A moment bootstrap for the Hubbard model on the NbO net at n = 1

Spin-½ electrons move on an infinite three-dimensional lattice with sites A, B and C in each cell. Each cell's bonds, with the far end's cell offset in brackets, are B–A(1,0,0), C–A(1,0,0), A–B(0,1,0), C–B(0,1,0), A–C(0,0,1), B–C(0,0,1). Each site has four bonds.

  H = −Σ_bonds t T_ij + Σ_sites (U/2) q_i²,

with T_ij = Σ_σ (c†_iσ c_jσ + h.c.) and q_i = n_i − 1. Here t = 1 and U = 6. There is n = 1 electron per site, and e is the ground-state energy per site. Which families of operators raise the lower bound on e most?

Bounds on e are rounded outwards (lower ones down, upper ones up). Gaps and percentages come from the rounded bounds.

For any operators O_a, the matrix ⟨O_a† O_b⟩ is positive semidefinite. The expectation values (moments) of a ground state averaged over the symmetries of H, particle–hole included, obey this. So the least energy of all symmetric moments that do, and that have the given density, is a lower bound, which a sum of squares certifies. Sites are named by position, so B100 is site B of cell (1,0,0). The equation of motion
  [c↑(A100), H] = −[c↑(B000) + c↑(C000) + c↑(C101) + c↑(B110)] + 6(n↓(A100) − ½) c↑(A100)
suggests which O to try.

Positive density matrices on single bonds, kept throughout, give e ≥ −2.7721. At that optimum the amplitudes g = ⟨c†_i↑ c_j↑⟩ around a site have Σg² = 4 × 0.4682² ≈ 0.877, above Pauli's limit ⟨n↑⟩(1 − ⟨n↑⟩) = 0.500 × 0.500 ≈ 0.250. Operators are taken from windows: those of radius 0 to 2, counted in bonds, around the sites A000 B000 C001 B011 hold 4, 14 and 40 sites. Taking as O every c_i and c†_i in the largest window gives −1.6507. That optimum has Σg² = 4 × 0.227² ≈ 0.206. The site is empty, spin up, spin down or doubly occupied with probabilities 0.027, 0.473, 0.473 and 0.027, for which Cauchy–Schwarz allows 0.473(√0.027 + √0.027)² ≈ 0.051, so no state has these moments. Adding b_iσ = (2n_i,−σ − 1)c_iσ gives −0.9148. With windows of radius 0, 1 and 2 this bound is −1.2538, −0.9437 and −0.9148.

Upper bounds come from trial states. Uncorrelated sites, filled at random so as to minimize just the on-site terms, have energy 0. A Hartree–Fock state in a doubled cell (local spins up to 0.40, hardly any net spin) gives e ≤ −0.6135. Separate rods holding 13/18 of the bonds, in matrix-product states of bond dimension 50, give e ≤ −0.4926. A gap is the distance from a lower bound to −0.6135, relative to the energy 0.6135 gained over the uncorrelated sites.

Each round now tries every remaining family and keeps the best. One-site operators fill the window of radius 2, and the others that of radius 1, which has 13 bonds. Here a pair i, j is a bond; a triple i, j, k is any three connected sites; l is two bonds from i; S is the spin. Adjoints and all spin components are included. The 4-site ρ is the density matrix of the sites A000 B000 C001 B011. A ground state also has ⟨[H, O]⟩ = 0, which is tried for number-conserving O of low degree whose equation needs no new moments. Each entry is the rise of the rounded lower bound, in percent of the distance 0.3013 from −0.9148 to the upper bound, and 0 stands for anything under 0.05.
family | new moments at first | round 1 | round 2 | round 3 | round 4 | round 5 | round 6
{n_i, n_i², S_i, c†_i c_j} | 156 | 0 | 0 | 0 | 0 | 0 | 0
{c_i c_i, c_i c_j} | 53 | 0 | 0 | 0 | 0 | 0 | 0
q_i c_j | 70 | 9.7 | 0.4 | 0.3 | 0.4 | 0.3 | kept
S_i c_j | 86 | 29.4 | kept | kept | kept | kept | kept
c†_i c_j c_j | 70 | 1.2 | 0.1 | 0.1 | 0.6 | kept | kept
S_i S_j | 37 | 0 | 0 | 0 | 0 | 0 | 0
{c†_i b_j, b†_i b_j} | 198 | 0 | 0 | 0 | 0 | 0 | 0
S_i b_j | 86 | 15.0 | 5.2 | kept | kept | kept | kept
q_i b_j | 70 | 6.4 | 0.2 | 0.1 | 0.1 | 0.1 | 0.2
q_i q_j c_k | 364 | 0 | 0 | 0 | 0.1 | 0.2 | 0.1
c†_i c_l | 182 | 0 | 0 | 0 | 0 | 0 | 0
c_i c_l | 101 | 0 | 0 | 0 | 0 | 0 | 0
4-site ρ | 244 | 1.1 | 1.3 | 1.8 | kept | kept | kept
⟨[H, O]⟩ = 0 | 0 | 0 | 0 | 0 | 0 | 0 | 1.1
Once q_i c_j is in, the gain from ⟨[H, O]⟩ = 0 grows from 0% to 1.1%. Once 4-site ρ is in, the gain from c†_i c_j c_j grows from 0.1% to 0.6%. Most of what q_i c_j offered in round 1 is also supplied by S_i c_j.

In the ladder each row adds to those above it. The last columns are some uncertified means at one optimum. Sums and limits use their unrounded values.
added | moments | largest matrix | seconds for this solve alone | lower bound | gap | q_i² | T_ij | S_i·S_j | Σg² | its Cauchy–Schwarz limit
bonds only | 7 | 4 | <0.1 | −2.7721 | 352% | 0.324 | 1.873 | −0.507 | 0.877 | 0.219
c_i | 16 | 40 | <0.1 | −1.6507 | 169% | 0.054 | 0.907 | −0.709 | 0.206 | 0.051
b_i | 46 | 80 | <0.1 | −0.9148 | 49% | 0.169 | 0.711 | −0.403 | 0.126 | 0.140
S_i c_j | 132 | 106 | 0.2 | −0.8261 | 35% | 0.195 | 0.706 | −0.242 | 0.125 | 0.157
S_i b_j | 270 | 132 | 0.5 | −0.8103 | 32% | 0.208 | 0.717 | −0.231 | 0.128 | 0.165
4-site ρ | 500 | 132 | 0.9 | −0.8049 | 31% | 0.210 | 0.717 | −0.220 | 0.128 | 0.166
c†_i c_j c_j | 616 | 158 | 0.9 | −0.8031 | 31% | 0.210 | 0.717 | −0.218 | 0.128 | 0.166
q_i c_j | 759 | 184 | 1 | −0.8023 | 31% | 0.210 | 0.716 | −0.218 | 0.128 | 0.166
⟨[H, O]⟩ = 0 | 759 | 184 | 1 | −0.7990 | 30% | 0.212 | 0.717 | −0.219 | 0.128 | 0.167
A spin with four neighbours has Σ_j S_i·S_j ≥ −1.5. In the row 'b_i', a site holds a spin with probability 0.831, which allows −1.247, yet the sum is −1.612. The later rows respect this to 0.01.

From the bound −0.7990 after round 6, leaving out c_i costs 0.1717; b_i costs 0.1333; S_i c_j costs 0.0425; S_i b_j costs 0.0106; 4-site ρ costs 0.0056; c†_i c_j c_j costs 0.0045; q_i c_j costs 0.0041; ⟨[H, O]⟩ = 0 costs 0.0033.

The gap 0.1855 of the best bound splits among the terms of H by the difference of their uncertified means:
term | coefficient per site | mean in the bound | in the best trial state | part of the gap
q_i² | 3 | 0.212 | 0.178 | −0.102
T_ij | −2 | 0.717 | 0.573 | 0.288

Result: −0.7990 ≤ e ≤ −0.6135, a gap of 30%.